Checking a proposed bound for eight Majorana fermions with eight couplings

The γᵢ are Hermitian, with γᵢγⱼ + γⱼγᵢ = 2δᵢⱼ, and act on 16 states, of both fermion parities. A string is a Hermitian product such as iγ₁γ₂, and squares to 1. A bound on the lowest eigenvalue E₀ is claimed by adding the numbered lines. Is the proof sound, and is the claim true?
  (a) H = iγ₂γ₇ + 4iγ₄γ₅ + 4iγ₆γ₈ − 2γ₁γ₂γ₃γ₈ + γ₁γ₂γ₄γ₆ + 3γ₁γ₄γ₅γ₆ − 3γ₂γ₃γ₄γ₅ + 4γ₄γ₅γ₇γ₈
    (1) 4iγ₄γ₅ + γ₁γ₂γ₄γ₆ ≥ −√17, as these anticommute
    (2) −3γ₂γ₃γ₄γ₅ + iγ₂γ₇ ≥ −√10, as these anticommute
    (3) 3γ₁γ₄γ₅γ₆ − 2γ₁γ₂γ₃γ₈ + 4iγ₆γ₈ + 4γ₄γ₅γ₇γ₈ ≥ −3√5, as these anticommute
    Claim: E₀ ≥ −3√5 − √10 − √17
  (b) H = −3iγ₂γ₇ − 2iγ₄γ₅ − 3iγ₆γ₈ + 2γ₁γ₂γ₃γ₈ − γ₁γ₂γ₄γ₆ + 3γ₁γ₄γ₅γ₆ + 3γ₂γ₃γ₄γ₅ + γ₄γ₅γ₇γ₈
    (1) −2iγ₄γ₅ − γ₁γ₂γ₄γ₆ ≥ −√5, as these anticommute
    (2) 3γ₂γ₃γ₄γ₅ − 3iγ₂γ₇ ≥ −3√2, as these anticommute
    (3) 3γ₁γ₄γ₅γ₆ + 2γ₁γ₂γ₃γ₈ − 3iγ₆γ₈ + γ₄γ₅γ₇γ₈ ≥ −√23, as these anticommute
    Claim: E₀ ≥ −3√2 − √5 − √23
  (c) H = −iγ₂γ₇ − iγ₄γ₅ + iγ₆γ₈ + γ₁γ₂γ₃γ₈ − γ₁γ₂γ₄γ₆ − γ₁γ₄γ₅γ₆ − γ₂γ₃γ₄γ₅ + γ₄γ₅γ₇γ₈
    (1) −iγ₄γ₅ ≥ −1
    (2) −γ₂γ₃γ₄γ₅ ≥ −1
    (3) −γ₁γ₂γ₄γ₆ − γ₁γ₄γ₅γ₆ + γ₁γ₂γ₃γ₈ + iγ₆γ₈ ≥ −2, as these anticommute
    (4) −iγ₂γ₇ + γ₄γ₅γ₇γ₈ ≥ −√2, as these anticommute
    Claim: E₀ ≥ −4 − √2

Proved bounds are rounded outwards (lower ones down, upper ones up). Percentages come from the rounded numbers as printed.

(a) Line by line:
(1) (4iγ₄γ₅ + γ₁γ₂γ₄γ₆)² = 17, so the minimum is −√17.
(2) (−3γ₂γ₃γ₄γ₅ + iγ₂γ₇)² = 10, so the minimum is −√10.
(3) γ₁γ₄γ₅γ₆ and γ₄γ₅γ₇γ₈ commute, and leave the cross term 2(3γ₁γ₄γ₅γ₆)(4γ₄γ₅γ₇γ₈) = −24γ₁γ₆γ₇γ₈. The square is 45 − 24γ₁γ₆γ₇γ₈, so the minimum is −√69, not −3√5.
The left sides add up to H. With line (3) corrected, the argument proves only E₀ ≥ −√17 − √10 − √69 = −√10 − √17 − √69 ≥ −15.5921, against the claimed −3√5 − √10 − √17 ≈ −13.9936.

For an upper bound, start from the state with iγ₂γ₃ = 1, iγ₄γ₅ = iγ₁γ₆ = iγ₇γ₈ = −1. With c = cos θ and s = sin θ, U = exp(iθG/2) has U†PU = cP + i·sPG if P anticommutes with G. Apply U in turn for
  G = γ₄γ₅γ₆γ₇, c₁ = 15/17, s₁ = −8/17
  G = iγ₂γ₃γ₄γ₅γ₆γ₈, c₂ = 24/25, s₂ = 7/25
Only products of the fixed strings have nonzero means in the starting state, so ⟨iγ₂γ₇⟩ = ⟨γ₁γ₂γ₄γ₆⟩ = 0, ⟨iγ₄γ₅⟩ = −1, ⟨iγ₆γ₈⟩ = s₁ = −8/17, ⟨γ₁γ₂γ₃γ₈⟩ = c₁s₂ = 21/85, ⟨γ₁γ₄γ₅γ₆⟩ = ⟨γ₄γ₅γ₇γ₈⟩ = −c₁c₂ = −72/85, ⟨γ₂γ₃γ₄γ₅⟩ = 1. This gives ⟨H⟩ = 4·(−1) + 4·(−8/17) − 2·(21/85) + 3·(−72/85) − 3 + 4·(−72/85) = −1301/85 ≤ −15.3058. That is below the claimed bound, so the claim is false.

Hence −15.5921 ≤ E₀ ≤ −15.3058, a gap of 1.9% of the trial energy's depth below the spectrum's mean (at 0). Numerically (uncertified) E₀ ≈ −15.4323, so the lower bound has 56% of the slack.

(b) Line by line:
(1) (−2iγ₄γ₅ − γ₁γ₂γ₄γ₆)² = 5, so the minimum is −√5.
(2) (3γ₂γ₃γ₄γ₅ − 3iγ₂γ₇)² = 18, so the minimum is −3√2.
(3) γ₁γ₄γ₅γ₆ and γ₄γ₅γ₇γ₈ commute, and leave the cross term 2(3γ₁γ₄γ₅γ₆)(γ₄γ₅γ₇γ₈) = −6γ₁γ₆γ₇γ₈. The square is 23 − 6γ₁γ₆γ₇γ₈, so the minimum is −√29, not −√23.
The left sides add up to H. With line (3) corrected, the argument proves only E₀ ≥ −√5 − 3√2 − √29 = −3√2 − √5 − √29 ≥ −11.8639, against the claimed −3√2 − √5 − √23 ≈ −11.2745.

For an upper bound, start from the state with iγ₂γ₃ = iγ₄γ₅ = iγ₁γ₆ = iγ₇γ₈ = 1. Apply U in turn for
  G = γ₂γ₄γ₅γ₈, c₁ = 4/5, s₁ = −3/5
  G = γ₁γ₄γ₅γ₈, c₂ = 4/5, s₂ = 3/5
  G = iγ₁γ₂γ₃γ₄γ₅γ₇, c₃ = 12/13, s₃ = 5/13
Then ⟨iγ₂γ₇⟩ = −s₁ = 3/5, ⟨iγ₄γ₅⟩ = 1, ⟨iγ₆γ₈⟩ = s₂ = 3/5, ⟨γ₁γ₂γ₃γ₈⟩ = −c₁c₂s₃ = −16/65, ⟨γ₁γ₂γ₄γ₆⟩ = 0, ⟨γ₁γ₄γ₅γ₆⟩ = −c₂c₃ = −48/65, ⟨γ₂γ₃γ₄γ₅⟩ = −c₁ = −4/5, ⟨γ₄γ₅γ₇γ₈⟩ = −c₁c₂c₃ = −192/325. This gives ⟨H⟩ = −3·(3/5) − 2 − 3·(3/5) + 2·(−16/65) + 3·(−48/65) + 3·(−4/5) − 192/325 = −3672/325 ≤ −11.2984. That is below the claimed bound, so the claim is false.

Hence −11.8639 ≤ E₀ ≤ −11.2984, a gap of 5.0% of the trial energy's depth below the spectrum's mean (at 0). Numerically E₀ ≈ −11.4439, so the lower bound has 74% of the slack.

(c) Line by line:
(1) (−iγ₄γ₅)² = 1, so the minimum is −1.
(2) (−γ₂γ₃γ₄γ₅)² = 1, so the minimum is −1.
(3) γ₁γ₂γ₄γ₆ and γ₁γ₂γ₃γ₈ commute, and leave the cross term 2(−γ₁γ₂γ₄γ₆)(γ₁γ₂γ₃γ₈) = 2γ₃γ₄γ₆γ₈. The square is 4 + 2γ₃γ₄γ₆γ₈, so the minimum is −√6, not −2.
(4) (−iγ₂γ₇ + γ₄γ₅γ₇γ₈)² = 2, so the minimum is −√2.
The left sides add up to H. With line (3) corrected, the argument proves only E₀ ≥ −1 − 1 − √6 − √2 = −2 − √2 − √6 ≥ −5.8638, against the claimed −4 − √2 ≈ −5.4142.

For an upper bound, start from the state with iγ₂γ₃ = iγ₁γ₆ = −1, iγ₄γ₅ = iγ₇γ₈ = 1. Apply U in turn for
  G = γ₄γ₅γ₆γ₇, c₁ = 15/17, s₁ = −8/17
  G = γ₃γ₄γ₅γ₇, c₂ = 15/17, s₂ = 8/17
  G = iγ₂γ₃γ₄γ₅γ₆γ₈, c₃ = 12/13, s₃ = 5/13
  G = γ₁γ₂γ₅γ₆, c₄ = 24/25, s₄ = 7/25
Then ⟨iγ₂γ₇⟩ = s₂c₃c₄ = 2304/5525, ⟨iγ₄γ₅⟩ = c₄ = 24/25, ⟨iγ₆γ₈⟩ = s₁c₄ = −192/425, ⟨γ₁γ₂γ₃γ₈⟩ = −c₁s₃ = −75/221, ⟨γ₁γ₂γ₄γ₆⟩ = s₄ = 7/25, ⟨γ₁γ₄γ₅γ₆⟩ = c₁c₃c₄ = 864/1105, ⟨γ₂γ₃γ₄γ₅⟩ = c₂ = 15/17, ⟨γ₄γ₅γ₇γ₈⟩ = −c₁c₂c₃c₄ = −2592/3757. This gives ⟨H⟩ = −2304/5525 − 24/25 − 192/425 − 75/221 − 7/25 − 864/1105 − 15/17 − 2592/3757 ≤ −4.8023. That does not contradict the claim.

On any set of mutually anticommuting strings P, Σ⟨P⟩² ≤ 1, because the operator Σ⟨P⟩P has the mean Σ⟨P⟩² and squares to that same number. These inequalities can be added with weights. The weighted sets
  4 × {iγ₄γ₅, γ₁γ₂γ₄γ₆}
  4 × {iγ₂γ₇, γ₂γ₃γ₄γ₅}
  5 × {iγ₆γ₈, γ₁γ₂γ₃γ₈, γ₁γ₄γ₅γ₆}
  1 × {iγ₂γ₇, γ₁γ₂γ₄γ₆, γ₄γ₅γ₇γ₈}
  2 × {iγ₂γ₇, γ₁γ₂γ₃γ₈, γ₄γ₅γ₇γ₈}
  2 × {iγ₆γ₈, γ₁γ₂γ₄γ₆, γ₄γ₅γ₇γ₈}
add up to 7⟨iγ₂γ₇⟩² + 4⟨iγ₄γ₅⟩² + 7⟨iγ₆γ₈⟩² + 7⟨γ₁γ₂γ₃γ₈⟩² + 7⟨γ₁γ₂γ₄γ₆⟩² + 5⟨γ₁γ₄γ₅γ₆⟩² + 4⟨γ₂γ₃γ₄γ₅⟩² + 5⟨γ₄γ₅γ₇γ₈⟩² ≤ 18. By Cauchy–Schwarz, with each squared coupling divided by its coefficient in that sum,
  ⟨H⟩² ≤ 18·(1/7 + 1/4 + 1/7 + 1/7 + 1/7 + 1/5 + 1/4 + 1/5) = 927/35,
so E₀ ≥ −5.1465. The claim is true, though its proof was not sound.

Hence −5.1465 ≤ E₀ ≤ −4.8023, a gap of 7.2% of the trial energy's depth below the spectrum's mean (at 0). Numerically E₀ ≈ −4.8633, so the lower bound has 82% of the slack.